Two-electron density-matrix bounds for triplet CuC⁺ at 2.6 Å, (6e, 6o)

The bond is stretched from 1.82 to 2.6 Å. H is the Coulomb Hamiltonian of 6 electrons in the 6 natural orbitals of a ³B₂ CASSCF/cc-pVDZ solution, with 14 inner orbitals (8 a₁, 1 a₂, 2 b₁, 3 b₂) kept full. This finite model is defined by its integrals in double precision, and its lower bounds say nothing about the continuum.

Orbitals (C2v labels; outer means beyond the valence shells):
1 (b₁): Cu 3dπ
2 (a₁): C 2sσ
3 (b₂): C 2pπ
4 (a₁): C 2pσ
5 (b₁): C 2pπ
6 (a₁): outer C d

The determinant Φ with occupations |221100⟩ and unpaired spins up lies at −1676.4256 hartree. E is H's lowest triplet eigenvalue, in millihartree (mEh) from there, and −E will be called the correlation energy. How closely does each positivity condition bound E, and what does it forbid?

Energy bounds are rounded outwards (lower ones down, upper ones up). The gaps and percentages that follow come from the printed numbers, and are rounded up where marked ≤ and down where marked ≥.

⟨H⟩ is linear in the one- and two-electron density matrices (the moments), so its minimum under conditions that every state obeys is a lower bound, here certified in interval arithmetic. The minimizing moments are called the optimum. With annihilators a, occupations n = a†a and their total N, ⟨B†B⟩ ≥ 0 for any linear combination B of monomials aa (D), a†a† (Q) or a†a (G). For aaa (T1) or a†aa (T2), the three-electron terms cancel in ⟨B†B + BB†⟩ ≥ 0. With S_z = S = 1, the sum rules are ⟨X(N↑ − 4)⟩ = ⟨X(N↓ − 2)⟩ = ⟨XS₊⟩ = 0 for X = 1 or a†a. They fix 6 ↑↑, 8 ↑↓ and 1 ↓↓ electron pairs, and 1, 8 and 6 hole pairs. The 314 distinct moments fill blocks of these sizes.
operators | A₁ | A₂ | B₁ | B₂
D, Q, ΔS_z = 0 | 14 | 4 | 12 | 6
D, Q, ΔS_z = ±1 | 4 | 2 | 6 | 3
G, ΔS_z = 0 | 28 | 8 | 24 | 12
G, ΔS_z = ±1 | 14 | 4 | 12 | 6
T1, ΔS_z = ±1/2 | 27 | 18 | 28 | 17
T1, ΔS_z = ±3/2 | 4 | 6 | 6 | 4
T2, ΔS_z = ±1/2 | 99 | 54 | 96 | 57
T2, ΔS_z = ±3/2 | 27 | 18 | 28 | 17

H couples Φ by V = 122 mEh to a function with occupations |201120⟩ that lies Δ = 826 above it, so those two alone reach about Δ/2 − √(V² + Δ²/4) = −18. Full CI (51 ³B₂ functions) gives a state Ψ with the leading weights |221100⟩ 0.972, |201120⟩ 0.020, |211101⟩ 0.0068, |211020⟩ 0.00074, |201102⟩ 0.00044 and occupations 2.000, 1.952, 1.000, 0.999, 0.041, 0.008. Ψ proves E ≤ −27.8972 and is numerically exact, so a lower bound's gap to that is its own slack. Among cheaper upper bounds, CISD (32 functions) gives −27.8883 and CISDT (48 functions) gives −27.8971, with excitations counted by orbital occupations.

In the ladder, Pauli caps each spin orbital at one electron. An eigenvalue is the least value of a condition's mean square over B with coefficients of norm 1, and the last column has those below −10⁻⁵ of the next two conditions, at each optimum.
conditions | E ≥ | gap | gap over −E | seconds | eigenvalues
D | −3213 | 3185.1028 | 11417% | 0.03 | Q −2.0, G −6.5
D+Pauli | −1725 | 1697.1028 | 6083% | 0.03 | Q −1.0, G −3.9
DQ | −46.47 | 18.5728 | 67% | 0.05 | G −0.051, T1 −0.036
DG | −32.08 | 4.1828 | 15% | 0.07 | Q −0.013, T1 −0.013
DQG | −28.272 | 0.3748 | 1.3% | 0.1 | T1 −0.0019, T2 −0.0029
DQG+T1 | −27.9064 | 0.0092 | 0.033% | 0.2 | T2 −0.00004
DQG+T2 | −27.8973 | 0.0001 | ≤ 0.00036% | 0.9 | –
DQG+T1+T2 | −27.8973 | 0.0001 | ≤ 0.00036% | 1.2 | –

D alone lets orbital 1 [Cu 3dπ] hold 3.00 electrons, and Pauli closes 47% of the D gap.

The D+Pauli optimum violates Q, for example on orbital 1 [Cu 3dπ]. For B = a†₁↑a†₁↓, B†B = (1−n₁↑)(1−n₁↓) = 1 − n₁↑ − n₁↓ + n₁↑n₁↓ has the rounded mean 0.000 in Ψ, but −0.998 in that optimum. In all, Q closes 99% of the D+Pauli gap. Imposing this inequality alone gives E ≥ −707, or 61% of the gain from Q.

The DQ optimum violates G, for example on orbital 4 [C 2pσ]. For B = a†₄↑a₄↓, B†B = (1−n₄↑)n₄↓ = n₄↓ − n₄↑n₄↓ has the mean 0.003 in Ψ, but −0.022 in that optimum. In all, G closes 98% of the DQ gap. Imposing this inequality alone gives E ≥ −45.18, or 7.1% of the gain from G.

Q closes 91% of the DG gap. Its eigenvalue −0.013 at that optimum belongs to B = 0.98 a†₁↑a†₁↓ − 0.14 a†₂↓a†₄↑ + …

The DQG optimum violates T1, for example on orbitals 3, 5 [C 2pπ]. For B = a₅↑a₃↓a₃↑ (braces are anticommutators), {B†, B} = n₃↑n₃↓n₅↑ + (1−n₃↑)(1−n₃↓)(1−n₅↑) = 1 − n₃↑ − n₃↓ − n₅↑ + n₃↑n₃↓ + n₃↑n₅↑ + n₃↓n₅↑ has the rounded mean 0.0000 in Ψ, but −0.0008 in that optimum. In all, T1 closes 98% of the DQG gap. Imposing this inequality alone gives E ≥ −28.254, or 4.9% of the gain from T1. All of T1 on these 2 orbitals gives E ≥ −28.254, or 4.9% of that gain.

The DQG optimum violates T2, for example on orbitals 2 [C 2sσ], 3, 5 [C 2pπ] and 6 [outer C d]. Take B₁ = a†₅↓a₃↑a₂↓, B₂ = a†₅↓a₆↑a₃↓ and B₃ = a†₂↑a₅↑a₃↑, with {B₂†, B₃} = 0.
rounded mean of | Ψ | DQG
{B₁†, B₁} = n₂↓n₃↑(1−n₅↓) + (1−n₂↓)(1−n₃↑)n₅↓ = n₅↓ + n₂↓n₃↑ − n₂↓n₅↓ − n₃↑n₅↓ | 0.9723 | 0.9665
{B₂†, B₂} = n₃↓(1−n₅↓)n₆↑ + (1−n₃↓)n₅↓(1−n₆↑) | 0.0246 | 0.0246
{B₃†, B₃} = (1−n₂↑)n₃↑n₅↑ + n₂↑(1−n₃↑)(1−n₅↑) | 0.0238 | 0.0221
{B₁†, B₂} = [(1−n₅↓) + n₅↓]a†₂↓a†₃↑a₆↑a₃↓ = a†₂↓a†₃↑a₆↑a₃↓ | −0.0628 | −0.0646
{B₁†, B₃} = −[n₃↑ + (1−n₃↑)]a†₂↑a†₂↓a₅↓a₅↑ = −a†₂↑a†₂↓a₅↓a₅↑ | 0.1387 | 0.1392
For B = B₁ + 2B₂ − 5B₃, the last column gives ⟨B†B + BB†⟩ = 0.9665 + 4×0.0246 + 25×0.0221 − 4×0.0646 − 10×0.1392 = −0.0330, against 0.0275 in Ψ. In all, T2 closes 99.97% of the DQG gap. Imposing this 3×3 block alone gives E ≥ −28.237, or 9.3% of the gain from T2. All of T2 on these 4 orbitals gives E ≥ −28.176, or 26% of that gain.

T2 closes 99% of the DQG+T1 gap. Its eigenvalue −0.00004 at that optimum belongs to B = 0.71 a†₅↑a₅↓a₂↑ + 0.44 n₂↑a₂↓ + 0.30 n₅↓a₂↓ − 0.30 n₆↑a₂↓ − 0.19 n₁↓a₂↓ + …

The optima's moments, here and above, are uncertified. In this selection, n with no arrow counts both spins, and S is an orbital's spin.
rounded mean of | Ψ | DQG+T1+T2 | DQG+T1 | DQG | DQ
n₁ | 2.000 | 2.000 | 2.000 | 1.999 | 1.985
n₂ | 1.952 | 1.952 | 1.952 | 1.951 | 1.900
n₃ | 1.000 | 1.000 | 1.000 | 0.994 | 0.929
n₄ | 0.999 | 0.999 | 0.999 | 0.998 | 1.012
n₅ | 0.041 | 0.041 | 0.041 | 0.050 | 0.155
n₆ | 0.008 | 0.008 | 0.008 | 0.008 | 0.018
a†₅↑a†₅↓a₂↓a₂↑ | −0.139 | −0.139 | −0.139 | −0.139 | −0.190
a†₆↑a†₆↓a₂↓a₂↑ | −0.021 | −0.021 | −0.021 | −0.021 | −0.037
S₃·S₄ | 0.243 | 0.243 | 0.243 | 0.241 | 0.223

So −27.8973 ≤ E ≤ −27.8972. CISD provably holds at least 27.8883/28.272 ≥ 98.6% of the correlation energy by DQG, and 27.8883/27.8973 ≥ 99.9% by DQG+T1+T2.